⁹Be in the p3/2–p1/2 shell model with a surface delta force, spin 5/2

⁹Be is modelled as two protons and three neutrons outside an inert ⁴He core, in the finite basis of the orbits 0p3/2 and 0p1/2 at ε = 0 and 3 MeV. They interact only through the surface delta force −4πA δ(Ω₁₂), with all radial integrals set to 1 and A = 2 MeV. Bound E, the lowest of the 16 levels with spin I = 5/2.

After allowing for any numerical error, bounds are rounded outwards (lower ones down, upper ones up). Gaps come from the printed numbers.

Diagonal elements of the interaction V, in MeV:
p3/2–p3/2, J = 0…3: −4.00, −2.40, −0.80, −2.40
p3/2–p1/2, J = 1, 2: −4.00, −2.40 (T = 0) and 0, −1.60 (T = 1)
p1/2–p1/2, J = 0, 1: −2.00, −2.00
Between J = 0 pairs in p3/2, p1/2, V ≈ [−4.00, −2.83; −2.83, −2.00].

Average over all determinants of protons (p3/2)², neutrons (p3/2)³. Pair counts times means of the unrounded V, isospin 0 then 1, are 3.75·(−2.400) + 6.25·(−1.333) for p3/2–p3/2. With Σε = 0, this centroid, taken without regard to spin, is −17.33.

H is the sum over 10 pairs of V + (ε₁ + ε₂)/4, whose lowest eigenvalues, with their (J, T), are at least −5.577 (0, 1), −5.528 (1, 0), −2.401 (3, 0) and −1.957 (2, 1). So E ≥ 10·(−5.577) ≥ −55.77. By Sasaki's bound one pair state holds at most (5 − 1)/2 = 2 pairs, so filling the multiplets gives E ≥ 6·(−5.577) + 4·(−5.528) ≥ −55.58.

Minimizing ⟨H⟩ over two-body density matrices that obey necessary conditions gives a lower bound. Coupled to good angular momentum, the matrix has 15 entries, with ⟨I²⟩ = 35/4 (which fixes the spin only on average) and ⟨T²⟩ ≥ 3/4. D, Q and G require ⟨O†O⟩ ≥ 0 for O = aa, a†a† and a†a, and T1 and T2 require ⟨O†O + OO†⟩ ≥ 0 for a†a†a† and a†a†a, in blocks labelled by the rank and isospin of O. Where a row's optimum clearly violates a block not yet imposed, one is named.
conditions | blocks, largest size | E ≥ | gap | violated eigenvalue | time
D | 6, 3 | −38.12 | 290% | G(1, 0): −0.78 | 10 ms
DQ | 12, 3 | −38.12 | 290% | G(1, 0): −0.78 | 20 ms
DG | 14, 4 | −26.17 | 66% | T1(1/2, 1/2): −0.15 | 20 ms
DQG | 20, 4 | −26.17 | 66% | T1(1/2, 1/2): −0.15 | 30 ms
+T1 | 27, 5 | −24.17 | 28% | T2(1/2, 1/2): −0.085 | 30 ms
+T2 | 36, 17 | −23.64 | 18% | – | 60 ms
From above, diagonalization (27 states, 20 ms) gives −22.66. So −23.64 ≤ E ≤ −22.66 MeV, with the lower bound from the +T2 row, whose own certificate isn't printed. Gaps to that upper bound are shares of 5.33 MeV, the trial state's gain below the centroid.

In the trial state, the DQG certificate's squares make up its gap of 3.51 MeV (G 86%, D 14%). Of its 8 G blocks, these matter most. Listed, from unrounded values, are the lowest eigenvalue at the DQ optimum, the MeV lost if the block is dropped, its squares' value in the trial state, and the main transitions in its leading square.
block | eigenvalue | loss | value | transitions
(1, 0) | −0.78 | 2.8 | 0.91 | 57% p1/2→p3/2, 23% p1/2→p1/2, 19% p3/2→p1/2
(1, 1) | −0.38 | 0.87 | 1.92 | 42% p1/2→p3/2, 40% p3/2→p3/2, 14% p3/2→p1/2
(2, 0) | −0.52 | 0.089 | 0.19 | 67% p1/2→p3/2, 33% p3/2→p1/2

The orbits' occupations (uncertified), and the number of pairs in the fullest J = 0 isotriplet:
optimum | p3/2 | p1/2 | pairs
DQ | 3.73 | 1.27 | 5.08
DQG | 4.04 | 0.96 | 2.08
+T1 | 4.34 | 0.66 | 1.72
+T2 | 4.28 | 0.72 | 1.42
diagonalization | 4.04 | 0.96 | 1.06

The lowest level of each of these spins, with the same H, has these two lower bounds and upper bound:
I | DQG | +T2 | E ≤
1/2 | −29.51 | −27.35 | −23.84
3/2 | −28.28 | −26.21 | −25.52
5/2 | −26.17 | −23.64 | −22.66
7/2 | −22.82 | −19.69 | −18.72
9/2 | −18.20 | −13.96 | −13.87
These figures can't order I = 1/2 against I = 3/2. Above the I = 3/2 level, I = 5/2 lies at 1.88 to 3.55, I = 7/2 lies at 5.83 to 7.49 and I = 9/2 lies at 11.56 to 12.34 MeV.